Boundary terms in a cluster bound for the Hubbard model with exchange on the dimerized chain at n = 1

Spin-½ electrons move on an infinite one-dimensional lattice with sites A and B in each cell. Each cell's bonds, with the far end's cell offset in brackets, are of two types:
  α (strong): A–B, with t = 1, J = −1
  β (weak): B–A(1), with t = 0.7, J = −0.49
Each site has two bonds.

  H = Σ_bonds [−t T_ij + J S_i·S_j] + Σ_sites (U/2) q_i²,

with T_ij = Σ_σ (c†_iσ c_jσ + h.c.), q_i = n_i − 1 and S_i the spin at i. Here U = 2. There is n = 1 electron per site, and e is the ground-state energy per site.

Take the cluster A0 B0 A1 B1 A2 B2, with sites numbered 1 to 6 in that order. Sites are named by position, so B1 is site B of cell 1. Which equalities between the means of equivalent operators raise its lower bound on e most, starting from equal weights?

Bounds are rounded outwards (lower ones down, upper ones up), and a tiny safety margin can shift even round values. Gaps and percentages come from the printed numbers.

Averaging a ground state over the lattice's symmetries keeps its energy and gives equivalent terms equal means. All sites are equivalent. So if a cluster operator h has the same total coefficient, for each type of term, as one cell of H, then 2e = ⟨h⟩, which is at least the lowest level λ of h over all sectors of particle number and Sᶻ. Particle–hole symmetry makes a chemical potential unnecessary. A cluster's means refer to the lowest state of h, or to a mixture if there are several. The cluster has the bonds α 12 34 56, β 23 45. Equal weights give
  h = −(1/3)(T_12 + T_34 + T_56) − 0.35(T_23 + T_45) + (1/3)(q_1² + q_2² + q_3² + q_4² + q_5² + q_6²) − (1/3)(S_1·S_2 + S_3·S_4 + S_5·S_6) − 0.245(S_2·S_3 + S_4·S_5),
and e ≥ −0.5746. The largest sector has 400 states. Some of the means that should agree are (uncertified)
  q_1² 0.319, q_2² 0.427, q_3² 0.415;
  T_12 1.427, T_34 1.232;
  S_1·S_2 −0.263, S_3·S_4 −0.177.

Upper bounds come from trial states. Uncorrelated sites, filled at random so as to minimize just the on-site terms, have energy 0. A Hartree–Fock state (local spins up to 0.12, hardly any net spin) gives e ≤ −0.4843. Matrix-product states of bond dimension 16, 40 and 100 give e ≤ −0.5144, −0.5161 and −0.5162. A gap is the distance from a lower bound to −0.5162, relative to the energy 0.5162 gained over the uncorrelated sites.

If operators F and G are equivalent in the lattice, a multiple of F − G may be added to h, and the best one forces ⟨F⟩ = ⟨G⟩. Below, operators are averaged over the permutations generated by (1 6)(2 5)(3 4). We write P_ij = c†_i↑ c†_i↓ c_j↓ c_j↑ + h.c., X_ij = Σ_σ (c†_iσ c_jσ + h.c.)(n_i,−σ − ½), Y_ij = Σ_σ (c†_iσ c_jσ + h.c.)(n_i,−σ − n_j,−σ)² and R_kij = c†_k↑ c†_k↓ (c_i↓ c_j↑ + c_j↓ c_i↑) + h.c. For the five types of operator whose means disagree most, among simple ones on up to three orbitals, imposing just the most violated relation gives
  Y_12 − Y_34, with mean 0.281: e ≥ −0.5665;
  T_12 − T_34, with mean 0.195: e ≥ −0.5695;
  q_3² T_56 − q_1² T_34, with mean 0.185: e ≥ −0.5617;
  q_3² T_45 − q_1² T_23, with mean 0.165: e ≥ −0.5686;
  q_2² − q_1², with mean 0.108: e ≥ −0.5654.
Each step below makes such trials and keeps the best, reoptimizing all coefficients. An arrow is a translation, and ~ another symmetry.
step | F | G | their sites | ⟨F⟩, ⟨G⟩ before | both after | lower bound | its rise as a share of the starting gap
1 | q_3² T_56 | q_1² T_34 | A1 A2 B2 → A0 A1 B1 | 0.608, 0.423 | 0.561 | −0.5617 | 22%
2 | P_12 | P_34 | A0 B0 → A1 B1 | 0.258, 0.158 | 0.193 | −0.5543 | 13%
3 | q_3² T_45 | q_1² T_23 | A1 B1 A2 → A0 B0 A1 | 0.495, 0.383 | 0.459 | −0.5514 | 5.0%
4 | T_12 | T_34 | A0 B0 → A1 B1 | 1.454, 1.410 | 1.433 | −0.5501 | 2.2%
5 | R_346 | R_124 | A1 B1 B2 → A0 B0 B1 | −0.180, −0.197 | −0.189 | −0.5498 | 0.5%
6 | q_3² T_14 | q_2² T_14 | A1 A0 B1 ~ B0 A0 B1 | −0.257, −0.267 | −0.260 | −0.5496 | 0.3%
7 | q_1² S_2·S_3 | q_3² S_4·S_5 | A0 B0 A1 → A1 B1 A2 | −0.058, −0.062 | −0.060 | −0.5494 | 0.3%
8 | Y_34 | Y_12 | A1 B1 → A0 B0 | 1.095, 1.089 | 1.095 | −0.5494 | 0%
9 | P_13 | P_24 | A0 A1 ~ B0 B1 | −0.020, −0.023 | −0.022 | −0.5493 | 0.2%
10 | X_24 | X_31 | B0 B1 ~ A1 A0 | 0.012, 0.006 | 0.009 | −0.5491 | 0.3%
11 | q_2 T_13 | q_3 T_24 | B0 A0 A1 ~ A1 B0 B1 | −0.382, −0.385 | −0.383 | −0.5491 | 0%
12 | q_1 T_24 | q_3 T_46 | A0 B0 B1 → A1 B1 B2 | 0.191, 0.187 | 0.188 | −0.5490 | 0.2%

Steps 1, 2, 3, 5, 6, 7, 8, 9, 10, 11 and 12 bring in operators that h did not contain. Rounded to three decimals, the final certificate adds to h
  0.184(q_3² T_56 − q_1² T_34) + 0.1(P_12 − P_34) + 0.129(q_3² T_45 − q_1² T_23) + 0.334(T_12 − T_34) + 0.193(R_346 − R_124) + 0.064(q_3² T_14 − q_2² T_14) + 0.421(q_1² S_2·S_3 − q_3² S_4·S_5) + 0.152(Y_34 − Y_12) + 0.333(P_13 − P_24) + 0.085(X_24 − X_31) + 0.1(q_2 T_13 − q_3 T_24) + 0.028(q_1 T_24 − q_3 T_46).
With 0, 1, 2, … electrons the lowest levels are about 2.00, 0.70, −0.20, −0.66, −0.96, −1.055, −1.098, −1.055, −0.96, −0.66, −0.20, 0.70, 2.00. The proved minimum gives e ≥ −1.0980/2 = −0.5490.

Optimizing the weights of H's terms imposes 4 relations and gives −0.5491. Whole families, with S_ij = ½ c†_i σ c_j + h.c. (σ being the Pauli matrices), add to that:
family | more relations | lower bound | share of that gap closed
+ X_ij | 2 | −0.5490 | 0.3%
+ q_k² T_ij | 4 | −0.5490 | 0.3%
+ q_k² S_i·S_j | 6 | −0.5490 | 0.3%
+ R_kij | 2 | −0.5490 | 0.3%
+ the families on up to two orbitals together | 10 | −0.5490 | 0.3%
+ the families on up to three orbitals together | 26 | −0.5489 | 0.6%
The single families' largest mismatches at the optimized weights are X_35 0.017 against X_13 0.009; q_1² T_23 0.461 against q_3² T_45 0.455; q_3² S_4·S_5 −0.060 against q_1² S_2·S_3 −0.061; R_346 −0.188 against R_124 −0.194.
The families q_k T_ij, S_i·S_j, P_ij, Y_ij, q_i² q_j², q_i q_j and S_k·S_ij, with twelve relations in all, gain next to nothing alone and have no row. The last row took 0.4 s from a warm start, and the twelve chosen relations reach 99.6% of its gain over their starting point.

The gap 0.0327 of the best bound splits among the terms of H by the difference of their uncertified means:
term | coefficient per site | mean in the bound | in the best trial state | part of the gap
q_i² | 1 | 0.409 | 0.404 | −0.005
T_ij on α bonds | −0.5 | 1.440 | 1.494 | −0.027
S_i·S_j on α bonds | −0.5 | −0.246 | −0.275 | 0.015
T_ij on β bonds | −0.35 | 1.147 | 0.967 | 0.063
S_i·S_j on β bonds | −0.245 | −0.166 | −0.113 | −0.013

Result: −0.5489 ≤ e ≤ −0.5162, a gap of 6.3%. The lower bound comes from adding the families on up to three orbitals together, by a separate certificate that is not shown. The best mean-field energy found, −0.4843, is too high by 0.0319 to 0.0646.